Local-energy lower bounds in the S sector of (Ξ⁻, μ⁻, t)

Particle 1 is a xi hyperon of mass 12.51, 2 is a muon of mass 1, and 3 is a triton of mass 26.58, idealized as nonrelativistic point charges in continuous space. With ħ, e and the muon's mass set to 1,
H = p₁²/25.02 + p₂²/2 + p₃²/53.16 − 1/r₁ − 1/r₂ + 1/r₁₂,
where r₁ and r₂ are measured from particle 3 and p₃ = −p₁ − p₂.
The S sector has L = 0 and even parity. Its continuum starts at E∞ = −4.25320798…, the 1s energy of (Ξ⁻, t), whose reduced mass is about 8.506. Bound the bottom E₁ of its spectrum from below without knowing any higher level, with gaps relative to |E∞|.

Bounds are rounded outwards (lower ones down, upper ones up). Gaps come from the printed numbers, as does the final percentage, which is rounded up.

Barta's inequality. Take φ = exp(−S), which needn't be normalizable. Writing ψ = φf gives ⟨H⟩ = ∫ |φ|² Σᵢ|∇ᵢf|²/(2mᵢ) + ⟨Hφ/φ⟩, so E₁ is at least the infimum of the local energy Hφ/φ = V + Σᵢ(ΔᵢS − |∇ᵢS|²)/(2mᵢ). The poles of the potential V cancel if S's slope in each distance is exactly that pair's reduced mass times its attraction, here 8.5064160 × 1, (1329/1379) × 1 and −(1251/1351) × 1. That gives S₀ ≈ 8.50642r₁ + 0.963742r₂ − 0.925981r₁₂ and, with θᵢ the angle at particle i,
Hφ/φ ≈ −5.198 + 0.630 cos θ₁ + 0.892 cos θ₂ − 0.308 cos θ₃.
This is least on a straight line, since a stationary triangle would need all three cosines' coefficients to share a strict sign. With particle 1, 2 or 3 in the middle it is −5.244, −5.768 or −3.368, so E₁ ≥ −5.77. Dropping the repulsion and p₃² gives −6.755, which is worse. From above, 111 Hylleraas terms reach only −4.253175, so the bound is E₁ ≤ E∞ ≤ −4.253207.

Cubic corrections. Take S = S₀ + P/(ℓ² + r₁² + r₂²) with ℓ = 0.5, where the cubic P leaves those slopes unchanged wherever two particles meet. Hφ/φ is concave in P, so the best P solves a convex problem. Its terms were dropped one at a time, always the one least missed on a sample of triangles. The table admits them in the reverse order, and gives the best bound so far:
term added | E₁ ≥ | gap/|E∞|
r₁₂² | −5.77 | 0.36
r₂(r₁² − r₁₂²) | −5.77 | 0.36
r₁³ | −5.53 | 0.30
r₂³ | −4.872 | 0.15
r₁(r₂² − r₁₂²) | −4.825 | 0.13
[r₁r₂(r₁ + r₂ − r₁₂) + r₁₂(r₁² + r₂²)/2] | −4.797 | 0.13
r₁₂³ | −4.432 | 0.042
r₁₂(r₁² − r₂²) | −4.3002 | 0.011
r₁² | −4.294 | 0.0096
r₂² | −4.293 | 0.0094
With all the terms, ℓ = 0.2 gives −4.3301, ℓ = 1 gives −4.3168 and ℓ = 3 gives −4.476.

Certificates. Clearing denominators turns Hφ/φ − E into a polynomial of degree 11, and its Bernstein coefficients are checked to be nonnegative on boxes of size and shape that cover all triangles, however large. With P's coefficients rounded, which can cost a little,
P = 0.2r₁₂² − r₁³ − 0.5r₂³ − 0.5r₂(r₁² − r₁₂²) proves E₁ ≥ −4.884;
P = 0.217r₁₂² − 2.14r₁³ − 1.05r₂³ − 1.02r₁₂³ − 1.49r₁(r₂² − r₁₂²) − 1.61r₂(r₁² − r₁₂²) + 1.53[r₁r₂(r₁ + r₂ − r₁₂) + r₁₂(r₁² + r₂²)/2] proves E₁ ≥ −4.435;
P = 0.1686r₁₂² − 1.733r₁³ − 1.069r₂³ − 0.702r₁₂³ − 1.063r₁(r₂² − r₁₂²) − 1.099r₂(r₁² − r₁₂²) − 0.3759r₁₂(r₁² − r₂²) + 1.09[r₁r₂(r₁ + r₂ − r₁₂) + r₁₂(r₁² + r₂²)/2] proves E₁ ≥ −4.3007. On a few triangles, the local energy of S₀ compares as follows with that for the last P, whose three parts use the unrounded slopes:
r₁, r₂, r₁₂ | Hφ/φ for S₀ | S's three slopes | V | terms linear in S | quadratic term | Hφ/φ
0.2, 0.4, 0.2 | −5.244 | 8.06, 0.322, −0.235 | −2.500 | 4.919 | −4.078 | −1.659
0.2, 0.4, 0.4 | −4.337 | 8.04, 0.559, −0.0669 | −5.000 | 5.598 | −3.962 | −3.364
0.2, 0.4, 0.6 | −3.368 | 8.21, 0.998, −0.273 | −5.833 | 6.397 | −3.757 | −3.193
0.2, 1, 1.2 | −3.368 | 8.43, 0.391, 0.0271 | −5.167 | 5.113 | −4.164 | −4.218
0.4, 0.2, 0.2 | −5.769 | 7.10, 0.944, −0.442 | −2.50000 | 4.46993 | −3.94846 | −1.97853
0.4, 2, 2 | −4.291 | 8.27, −0.00195, 0.340 | −2.500 | 2.479 | −4.103 | −4.124
0.8, 1, 0.2 | −5.244 | 7.51, 0.437, −0.439 | 2.750 | −0.147 | −3.712 | −1.109
1, 0.4, 0.8 | −5.095 | 6.44, 1.38, −0.0703 | −2.250 | 4.059 | −3.648 | −1.839

What holds the cubic bound down at ℓ = 0.5. The dual optimum (uncertified) is a distribution over the triangles where Hφ/φ is least. Each row merges nearby triangles and shows the heaviest:
weight | r₁, r₂, r₁₂
57% | infinitely large, as 0.02 : 0.99 : 1.00
22% | 0.27, 1.09, 1.26
13% | ≈ 0, 1.01, 1.01 (flat)
4% | infinitely large, as 1.00 : 1.00 : ≈ 0 (flat)
1% | infinitely large, as 1.00 : 0.60 : 0.40 (flat)
3% | all others

Higher degrees. Take S = S₀ + P/(ℓ² + r₁² + r₂²)ⁿ, with P of degree 2n + 1 and ℓ from a coarse scan:
n | coefficients | ℓ | E₁ ≥ | gap/|E∞| | seconds
1 | 10 | 0.5 | −4.293 | 0.0094 | 1
2 | 40 | 3 | −4.25846 | 0.0012 | 20
3 | 98 | 4 | −4.253483 | 6.5e-5 | 100
At n = 3 the proof falls short of the optimum on sampled triangles by over 15% of the gap, so these functions may allow a better bound.
So −4.253483 ≤ E₁ ≤ −4.253207. That doesn't decide whether the μ⁻ binds, but any binding is under 0.0065% of |E∞|.